Freezing one spin at a time: a lower bound for a 16-site piece of the square lattice in the Hubbard model

The sites, with one orbital each, lie on a square grid:

 1   2       3   4
 5   6   7   8   9  10
    11  12  13  14
    15  16

The 21 nearest-neighbour bonds are 1–2, 3–4, 5–6–7–8–9–10, 11–12–13–14, 15–16, 1–5, 2–6, 3–8, 4–9, 6–11, 7–12, 8–13, 9–14, 11–15 and 12–16. The Hamiltonian is H = −t Σ hᵢⱼ + U Σ nᵢ↑nᵢ↓, where hᵢⱼ = Σσ (c†ᵢσ cⱼσ + h.c.) hops along a bond. Here t = 1 and U = 4, so energies are in units of t.

We bound E₀, the lowest energy of this finite lattice model with 14 electrons, from below using only 16×16 matrices.

Bounds are rounded outwards (lower ones down, upper ones up), unless marked “about”. Gaps and percentages come from the printed numbers.

The one-electron levels are ±2.984, ±2.384, ±1.874, ±1.160, ±1.029, ±0.650, ±0.273 and 0 (twice), so 14 free electrons close a shell below a gap of 0.273. Minimizing the one-body part and the interaction separately gives about −20.71. From above, the best determinant found, with Sᶻ = 1, gives −10.648 and a matrix-product state of bond dimension 200 gives E₀ ≤ −12.406, a correlation energy of 1.758.

Every multiplet has a state with seven electrons of each spin. Write H = H↑ + H↓, where H↑ has the up spins' one-body terms and half of the interaction. The down electrons don't move in H↑ (a Falicov–Kimball model), so its minimum is found by freezing them on seven sites, raising those by 2, and filling the lowest seven levels. H↓ has the same minimum. There are 11,440 patterns, in 8,437 symmetry classes, and all were bounded in interval arithmetic in 0.6 s. These are the lowest eight and the highest two. A bond is cut if just one of its ends holds a frozen electron.

frozen on | equivalent patterns | bonds cut | moving electrons there | energy ≥
{2, 4, 5, 8, 10, 14, 15} | 1 | 15 | 0.97 | −7.1434
{2, 4, 5, 10, 12, 14, 15} | 1 | 15 | 0.98 | −7.1295
{2, 5, 7, 10, 11, 14, 16} | 1 | 15 | 0.92 | −7.1114
{2, 4, 5, 8, 10, 12, 14} | 1 | 17 | 1.02 | −7.0957
{2, 5, 10, 11, 13, 14, 16} | 1 | 13 | 0.90 | −7.0827
{2, 5, 7, 10, 13, 14, 16} | 1 | 13 | 0.88 | −7.0808
{2, 4, 5, 8, 10, 12, 15} | 1 | 17 | 1.05 | −7.0725
{2, 5, 8, 10, 12, 14, 15} | 1 | 17 | 1.03 | −7.0657
{2, 6, 8, 9, 11, 13, 14} | 2 | 10 | 1.28 | −5.8319
{6, 7, 8, 11, 12, 13, 14} | 1 | 7 | 1.59 | −5.8307

With {2, 4, 5, 8, 10, 14, 15} frozen, the filled levels are −2.647, −1.691, −1.314, −0.551, −0.547, −0.345 and −0.049, and the next is 0.633. Before rounding, the filled levels add up to the table's first energy, so E₀ ≥ 2×(−7.1434) = −14.2868. That closes 77% of the distance from −20.71 to the upper bound and leaves 107% of the correlation energy.

Nothing yet makes the frozen and the moving electrons share one density, as the two spins do at Sᶻ = 0 in any multiplet. Adding Σ wᵢ(nᵢ↑ − nᵢ↓) to H↑ and subtracting it from H↓ leaves H unchanged, and keeps the halves mirror images. A moving electron now pays wᵢ and a frozen one −wᵢ. The table gives mean densities per spin and site for the pattern above, each rounded on its own, and tuned values of w, with w₁ = 0.

equivalent sites | frozen | moving | trial state | w
1 | 0 | 0.73 | 0.47 | 0
2, 5 | 1 | 0.13 | 0.49 | −0.06
3 | 0 | 0.83 | 0.45 | 0.01
4 | 1 | 0.14 | 0.43 | −0.02
6 | 0 | 0.52 | 0.43 | 0.08
7 | 0 | 0.70 | 0.42 | 0.02
8 | 1 | 0.19 | 0.38 | 0.02
9 | 0 | 0.75 | 0.46 | 0.09
10 | 1 | 0.09 | 0.47 | −0.08
11 | 0 | 0.68 | 0.42 | 0
12 | 0 | 0.43 | 0.37 | 0.03
13 | 0 | 0.71 | 0.43 | 0.05
14 | 1 | 0.14 | 0.44 | −0.01
15 | 1 | 0.14 | 0.42 | −0.01
16 | 0 | 0.67 | 0.43 | −0.02

lowest patterns now | bonds cut | filled levels' sum ≥ | Σw over the pattern | energy ≥
{1, 4, 6, 8, 11, 13, 16} | 16 | −6.6991 | 0.11 | −6.8091
{1, 4, 6, 7, 11, 13, 16} | 15 | −6.6990 | 0.11 | −6.8090
{2, 4, 5, 7, 8, 11, 16} | 16 | −6.9277 | −0.12 | −6.8077
{2, 3, 5, 9, 10, 13, 16} | 14 | −6.8759 | −0.07 | −6.8059
{1, 4, 6, 8, 11, 12, 16} | 15 | −6.7151 | 0.09 | −6.8051
{2, 3, 5, 7, 9, 10, 13} | 15 | −6.8344 | −0.03 | −6.8044

So E₀ ≥ 2×(−6.8091) = −13.6182, and the gap shrinks by 36%, to 69% of the correlation energy. For other U and electron numbers N the same steps give:

U | N | a lowest pattern at w = 0 | bonds cut | E₀ ≥ | with tuned w | E₀ ≤ (determinant)
−4 | 14 | {1, 3, 7, 9, 11, 13, 16} | 19 | −39.691 | −39.497 | −36.552
0.5 | 14 | {2, 4, 5, 8, 10, 12, 15} | 17 | −19.530 | −19.250 | −19.118
2 | 14 | {2, 4, 5, 8, 10, 12, 15} | 17 | −16.724 | −16.193 | −14.710
8 | 14 | {2, 5, 7, 10, 13, 14, 16} | 13 | −11.751 | −11.014 | −7.211
16 | 14 | {1, 2, 5, 10, 14, 15, 16} | 7 | −10.197 | −9.405 | −5.682
4 | 8 | {1, 3, 10, 14} | 7 | −15.514 | −14.798 | −13.064
4 | 10 | {1, 2, 5, 10, 16} | 5 | −16.176 | −15.517 | −12.974
4 | 12 | {2, 3, 4, 5, 10, 16} | 9 | −15.593 | −14.885 | −12.027
4 | 16 | {1, 4, 6, 8, 10, 12, 14, 15} | 21 | −12.105 | −12.105 | −8.925
4 | 18 | {1, 3, 6, 7, 9, 11, 12, 13, 16} | 15 | −6.287 | −5.619 | −2.648
4 | 20 | {1, 6, 7, 8, 9, 11, 12, 13, 14, 15} | 9 | 0.407 | 1.115 | 3.973